Model of an ion on sidebands of two modes with a Kerr term and a cross-Kerr term: second level of a sector

A doublet (σz = ±1, σ₊ = σ₋† = |↑⟩⟨↓|) couples to untruncated oscillators a and b. In units of a's quantum,
H = a†a + 0.5b†b + 1.5σz + 0.02a†²a² + 0.25a†a b†b + 0.2(a²σ₊ + a†²σ₋) + 0.8(b†σ₊ + bσ₋).
Enclose the second-lowest eigenvalue E among the states that H connects to |0,0,↓⟩ (no quanta in a, none in b).

Bounds are rounded outwards (lower ones down, upper ones up). Gaps and percentage errors come from the printed numbers.

a²σ₊ annihilates |0,0,↓⟩, and b†σ₊ and a†²σ₋ alternately generate |0,0,↓⟩, |0,1,↑⟩, |2,1,↓⟩, |2,2,↑⟩, |4,2,↓⟩, …. In this chain d(n) = ⟨n|H|n⟩ and β(n) = ⟨n−1|H|n⟩², counting sites from 0.
|2j,j,↓⟩: d(2j) = 2j + 0.5j − 1.5 + 0.02(2j)(2j−1) + 0.25j(2j) = 0.58j² + 2.46j − 1.5, β(2j) = 0.04(2j)(2j−1).
|2j,j+1,↑⟩: d(2j+1) = 2j + 0.5(j+1) + 1.5 + 0.02(2j)(2j−1) + 0.25(2j)(j+1) = 0.58j² + 2.96j + 2, β(2j+1) = 0.64(j+1).
Thus d = −1.5, 2, 1.54, 5.54, 5.74, 10.24, 11.1, 16.1, … and β = 0, 0.64, 0.08, 1.28, 0.48, 1.92, 1.2, 2.56, ….

For any weight q > 0, a link can lower the energy by at most qψ(n)² + (β/q)ψ(n−1)², by a completed square. So H ≥ diag R, with R(n) = d(n) − q(n) − β(n+1)/q(n+1) and q(0) = 0. For the tail, q(2j) = 2j and q(2j+1) = 2(j+1) give
R(2j) = 0.58j² + 2.46j − 1.5 − 2j − 0.32 = 0.58j² + 0.46j − 1.82,
R(2j+1) = 0.58j² + 2.96j + 2 − 2(j+1) − 0.04(2j+1) = 0.58j² + 0.88j − 0.04.
Beyond site 5, R(n) ≥ R(6) = 4.78 ≥ x = 1.164, so there the pivots of H − x, eliminated inwards by p(n) = d(n) − x − β(n+1)/p(n+1), are at least q(n). From q(6) = 6, rounding down:
p(5): 9.076 − 1.2/6 → 8.876
p(4): 4.576 − 1.92/8.876 → 4.359
p(3): 4.376 − 0.48/4.359 → 4.265
p(2): 0.376 − 1.28/4.265 → 0.075
p(1): 0.836 − 0.08/0.075 → −0.231
p(0): −2.664 + 0.64/0.231 → 0.106
With one negative pivot, Sylvester's law of inertia allows at most one level below x, so E ≥ 1.164.

Cutting the chain after site 5 can only raise each level (Ritz). At x = 1.166, rounding up:
p(5): 9.074 → 9.074
p(4): 4.574 − 1.92/9.074 → 4.363
p(3): 4.374 − 0.48/4.363 → 4.264
p(2): 0.374 − 1.28/4.264 → 0.074
p(1): 0.834 − 0.08/0.074 → −0.247
p(0): −2.666 + 0.64/0.247 → −0.074
Two are negative, so E < 1.166.

Likewise, with more digits and enough sites to converge, for levels 1 to 3:
level | uncoupled | lower | upper
1 | −1.5 | −1.6754 | −1.6753
2 | 1.54 | 1.1654 | 1.1655
3 | 2 | 2.2430 | 2.2431
Levels 2 and 3 stay at least 1.07 apart.

Levels 1 to 3 have the mean spacing D ≈ 1.96. Each row is a separate certificate, whose pivots keep more digits than the worked ones.
last site kept | lower (pivots) | upper (chain cut there) | gap/D | time
1 | −0.78 (tail) | 2.18 | 1.5 | 3 ms
2 | 1.14 | 1.44 | 0.15 | 3 ms
3 | 1.1647 | 1.1721 | 0.0038 | 4 ms
4 | 1.16524 | 1.16573 | 2.5e-4 | 4 ms
6 | 1.16540860 | 1.16540876 | 8.2e-8 | 5 ms
7 | 1.1654086766 | 1.1654086782 | 8.2e-10 | 5 ms
(tail): set by the least R further out.

The uncertified eigenvector's largest weights are 87.1% on |2,1,↓⟩, 6.1% on |2,2,↑⟩ and 6.0% on |0,1,↑⟩, with ⟨a†a⟩ ≈ 1.87, ⟨b†b⟩ ≈ 1.06 and ⟨σz⟩ ≈ −0.757. Second-order perturbation theory about site 2 gives 1.54 − 0.08/0.46 − 1.28/4 ≈ 1.046, which is too low by 6.1% of D.